Contact forces on a line: energy bounds for AAABC with masses 1 : 6 : 6

Particles on a continuous line, at zero total momentum, have H = Σpᵢ²/2mᵢ − Σgᵢⱼ δ(xᵢ − xⱼ), with ħ = 1, masses m_A = 1, m_B = 6 and m_C = 6, and couplings g_AA = 1, g_AB = 2, g_AC = 1 and g_BC = 3. Like particles are bosons. Bound the bottom E of the spectrum of AAABC, and test its stability.

Bounds given as decimals are rounded outwards (lower ones down, upper ones up), and decimal values of ε down. Percentages come from the printed numbers.

Pairs. If the kinetic energy is shared out as Σaᵢⱼpᵢⱼ², with pᵢⱼ conjugate to xᵢ − xⱼ, each attractive pair contributes at least −g²/4a. With μ the reduced mass, the naive a = 1/(8μ) drops the pairs' overall motion, and Hall and Post's a = (mᵢ + mⱼ)/(2μΣm) does not. Their optimized version also mixes spectators' momenta into each pᵢⱼ (particles are numbered alphabetically). Percentages are gaps to the best upper bound, relative to its size.
The attractive pairs AA, AB, AC and BC get a = (1/4, 7/48, 7/48, 1/24) and E ≥ 3 × (−1) + 3 × (−48/7) + 3 × (−12/7) − 54 = −579/7 (183%), or a = (2/15, 49/180, 49/180, 2/15) and E ≥ 3 × (−15/8) + 3 × (−180/49) + 3 × (−45/49) − 135/8 = −3555/98 (24%). With p₁₂ = (p₁ − p₂)/2, p₁₄ = (p₁ − p₄)/2 − (3/8)(p₂ + p₃) − (71/160)p₅, p₁₅ = (p₁ − p₅)/2 − (59/162)(p₂ + p₃) − (35/81)p₄ and p₄₅ = (p₄ − p₅)/2 + (1/20)(p₁ + p₂ + p₃), the shares can be a = (0.20287, 0.30666, 0.15137, 0.16166), rounded down, and E ≥ −32.36 (11%).

Orderings. Cut space into the orderings of the particles, and split each contact's g into shares y and y′ for the two orderings that meet there. In one ordering, give the particles numbers u that step up by y from left to right. Completing the squares |∂ᵢΨ + 2mᵢuᵢΨ|², with Σmu shifted to 0, absorbs those shares and leaves the energy ε = −2[Σmu² − (Σmu)²/Σm], so E ≥ min ε. One choice is y = g/2. Another is Barta's, 2mᵢuᵢ = −∂ᵢ ln ψ for ψ = exp(−Σκᵢⱼ|xᵢ − xⱼ|) with κ = μg, and then ε is ψ's local energy. Mirror images are counted together.
Here κ = 1/2 (AA), 12/7 (AB), 6/7 (AC) and 9 (BC).
ordering | ε for y = g/2 | 2mu from ψ | its ε
AAABC | −194/5 | −25/7, −18/7, −11/7, −27/7, 81/7 | −2285/98
AAACB | −146/5 | −25/7, −18/7, −11/7, −45/7, 99/7 | −3041/98
AABAC | −28 | −25/7, −18/7, −51/7, 13/7, 81/7 | −2645/98
AABCA | −478/15 | −25/7, −18/7, −51/7, 69/7, 25/7 | −2801/98
AACAB | −322/15 | −25/7, −18/7, −57/7, 1/7, 99/7 | −3125/98
AACBA | −86/3 | −25/7, −18/7, −57/7, 75/7, 25/7 | −3053/98
ABAAC | −161/5 | −25/7, −75/7, 6/7, 13/7, 81/7 | −2861/98
ABACA | −343/15 | −25/7, −75/7, 6/7, 69/7, 25/7 | −431/14
ACAAB | −427/15 | −25/7, −69/7, −6/7, 1/7, 99/7 | −3089/98
BAAAC | −194/5 | −99/7, −1/7, 6/7, 13/7, 81/7 | −419/14
Halving is limited by AAABC, where u = (0, 1/2, 1, 2, 7/2) and E ≥ −2[395/4 − (69/2)²/15] = −194/5 (33%). Barta's choice is limited by AACAB, and gives E ≥ −3125/98 (9.2%).

Best shares. Maximizing min ε, with y + y′ ≥ g at each contact, is a convex problem, whose solution is rounded here. The last column compares its multipliers with the orderings' probabilities in the best one-term trial state shown below, each rounded so that they add up to 1.
ordering | y | ε | probability
AAABC | 0.5, 0.5, 0.593, 1.441 | −29.25 | 0.105 / 0.129
AAACB | 0.5, 0.5, 0.409, 1.559 | −29.27 | 0.102 / 0.105
AABAC | 0.5, 0.803, 1.407, 0.212 | −29.27 | 0.066 / 0.074
AABCA | 0.5, 0.716, 1.481, 0.788 | −29.26 | 0.245 / 0.240
AACAB | 0.5, 0.648, 0.591, 1.153 | −29.25 | 0.061 / 0.057
AACBA | 0.5, 0.598, 1.519, 0.847 | −29.25 | 0.242 / 0.226
ABAAC | 0.983, 1.197, 0.5, 0.161 | −29.25 | 0.031 / 0.032
ABACA | 0.915, 1.284, 0.402, 0.839 | −29.27 | 0.111 / 0.103
ACAAB | 0.884, 0.352, 0.5, 1.085 | −29.28 | 0.029 / 0.026
BAAAC | 1.017, 0.5, 0.5, 0.116 | −29.28 | 0.008 / 0.008
So E ≥ −29.28, and with six decimals in y, E ≥ −29.256 (0.17%, 0.1 s).

Upper bounds. The state exp(−Σ c × gap between neighbours) is continuous if each rate c depends only on the two groups that the gap separates, and an ordering then has weight Π1/c, as does its mirror image.
Barta's ψ has c = 25/7 (A|AABC), 99/7 (B|AAAC), 81/7 (C|AAAB), 43/7 (AA|ABC), 100/7 (AB|AAC), 94/7 (AC|AAB) and 54/7 (BC|AAA), and the weighted mean of its ε gives E ≤ −29.14. A sum of six such terms gives −29.205 (2.7 s).

Result. The same method bounds the fragments, whose energies are the break-up thresholds. For the whole cluster, −29.256 ≤ E ≤ −29.205. The thresholds obey E(AABC) ≥ −22.361, E(ABC) + E(AA) ≥ −17.440, E(AAA) + E(BC) ≥ −14.500 and E(AAAB) ≥ −8.596, and the rest are no lower than the last, so AAABC is stable by at least 6.8.